Zero-point energy of HSNa with the exact kinetic energy

In HSNa, let ρ₁ and ρ₂ be the vectors from the central S to H and Na, in units of 1.345 and 2.482 Å, and θ the angle between them. Put uᵢ = 1/|ρᵢ|, zᵢ = 1 − uᵢ and d = cos θ + 0.064. With the commonest isotopes and the centre of mass removed, in cm⁻¹,

H = −9.246∇₁² − 0.119∇₂² − (0.5399∇₁ + 0.2926∇₂)² + V₁ + V₂ + (9.246u₁² + 0.119u₂²)(407d² + 151d³) + W,
V₁ = 185000z₁² − 59000z₁³ + 30000z₁⁶,
V₂ = 134000z₂² − 116000z₂³ + 1000000z₂⁶,
W = −300z₁z₂ − 3300z₁u₁d − 1300z₂u₁d.

The potential was fitted to B3LYP/def2-TZVPP gradients near equilibrium, except for the sixth powers, which were added to keep each Vᵢ above most of its quadratic term. The rounded numbers define H. Bound the lowest of its levels E₀ ≤ E₁ ≤ … with zero angular momentum. All claims are about this model, not about experiment.

Bounds, including any figure marked "at least", are rounded outwards (lower ones down, upper ones up), and the coefficients of inequalities in the safe direction. Gaps and percentages come from the printed bounds.

Three steps lead to a solvable operator below H. The term with the sum of gradients is the central S atom's kinetic energy, which is nonnegative and is dropped. By Sturm's theorem V₁ ≥ 150000z₁² and V₂ ≥ 107000z₂². And completing squares, −300z₁z₂ ≥ −55z₁² − 410z₂², −3300z₁u₁d ≥ −5890z₁² − 50·9.246u₁²d² and −1300z₂u₁d ≥ −914z₂² − 50·9.246u₁²d²; the bend on the other bond is lowered by the same 100d², to match.

At zero angular momentum ψ depends only on the lengths ρᵢ and on c = cos θ, and on ρ₁ρ₂ψ each −∇ᵢ² acts as −∂²/∂ρᵢ² + uᵢ²L², with L² = −∂_c(1 − c²)∂_c. What is left therefore separates, since both bonds see the same angular operator L² + 307d² + 151d³. Its lowest levels λ are at least 16.54 and 49.34, as found in Legendre polynomials with the potential among high degrees replaced by its minimum.

Each bond is then a Kratzer problem k(−∂²/∂ρ² + λu²) + Dz², with levels D(1 − g/n²) for g = D/k and n = v + ½ + √(g + λ + ¼), v = 0, 1, …. For S–H, k = 9.246 and D = 150000 − 55 − 5890 = 144055, so g ≈ 15580.3 and the lowest has n − √g ≈ 0.567238 and an energy of at least 1300.42. For S–Na, k = 0.119 and D = 107000 − 410 − 914 = 105676, so g ≈ 888034 and the lowest has n − √g ≈ 0.508908 and an energy of at least 114.04. Adding the two bonds' energies at the same λ, for quanta (v₁, v₂, angular), gives E₀ ≥ 1414.46 from (0, 0, 0), E₁ ≥ 1638.02 from (0, 1, 0), E₂ ≥ 1716.74 from (0, 0, 1) and E₃ ≥ 1860.88 from (0, 2, 0) (100 ms).

That bound on E₀ is 253 under the best upper bound below, or 15% of E₀. In the best trial state below (uncertified), the central atom's kinetic energy accounts for 57 of it, the lowered stretching curves for 140 and the cross terms for 45; the other 11 is gained by relaxing the state.

Temple's inequality needs a bound on E₁ above E₀ ≈ 1667.0, and 1638.02 is below it. Call the separable operator H₀. The levels of H₀ + t(H − H₀) rise with t, so a lower bound at one t holds at all larger t, and for H. If at some t a level's Ritz value is under the known bound on the next, Lehmann's method bounds that level and all lower ones from below. Starting from the separable state (0, 2, 0), with 520 functions (29 s):

t | known | Ritz value of the level beneath, at this t | new bounds
0.4 | E₃ ≥ 1860.88 | 1846.5 | E₂ ≥ 1843.8
0.54 | E₂ ≥ 1843.8 | 1833.6 | E₁ ≥ 1833.5

Now take ρ₁^139.4 exp(−139ρ₁) ρ₂^809.7 exp(−809ρ₂) (1 − cos θ)^11(1 + cos θ)^9 times a polynomial in ρ₁, ρ₂ and cos θ. All integrals are rational multiples of its norm (4.0 s). The Ritz energy ε is an upper bound, and with E₁ ≥ 1833.5 and the variance σ², Temple's lower bound is ε − σ²/(1833.5 − ε), provided that the denominator is positive.

degree | functions | ε | σ² | Temple's bound | gap/E₀
0 | 1 | 1672 | 4750 | 1642 | 1.8%
2 | 10 | 1667.6 | 1532 | 1658.3 | 0.56%
4 | 35 | 1667.02 | 88.13 | 1666.48 | 0.032%
6 | 84 | 1666.98 | 25.28 | 1666.82 | 0.0096%
8 | 165 | 1666.972 | 8.594 | 1666.919 | 0.0032%
10 | 286 | 1666.969 | 3.375 | 1666.948 | 0.0013%

So 1666.948 ≤ E₀ ≤ 1666.969 for HSNa. The harmonic frequencies of this H are 2656.4, 387.2 and 326.4, and half their sum, 1685, is too high by at least 18. The best state has ⟨z₁⟩ = 0.00972, ⟨z₂⟩ = 0.00201 and ⟨d⟩ = −0.012, uncertified.

Gaps and ratios use the printed bounds unless stated. Intermediate decimals and uncertified values are each rounded from full precision. The final lower bound is the row of degree 10.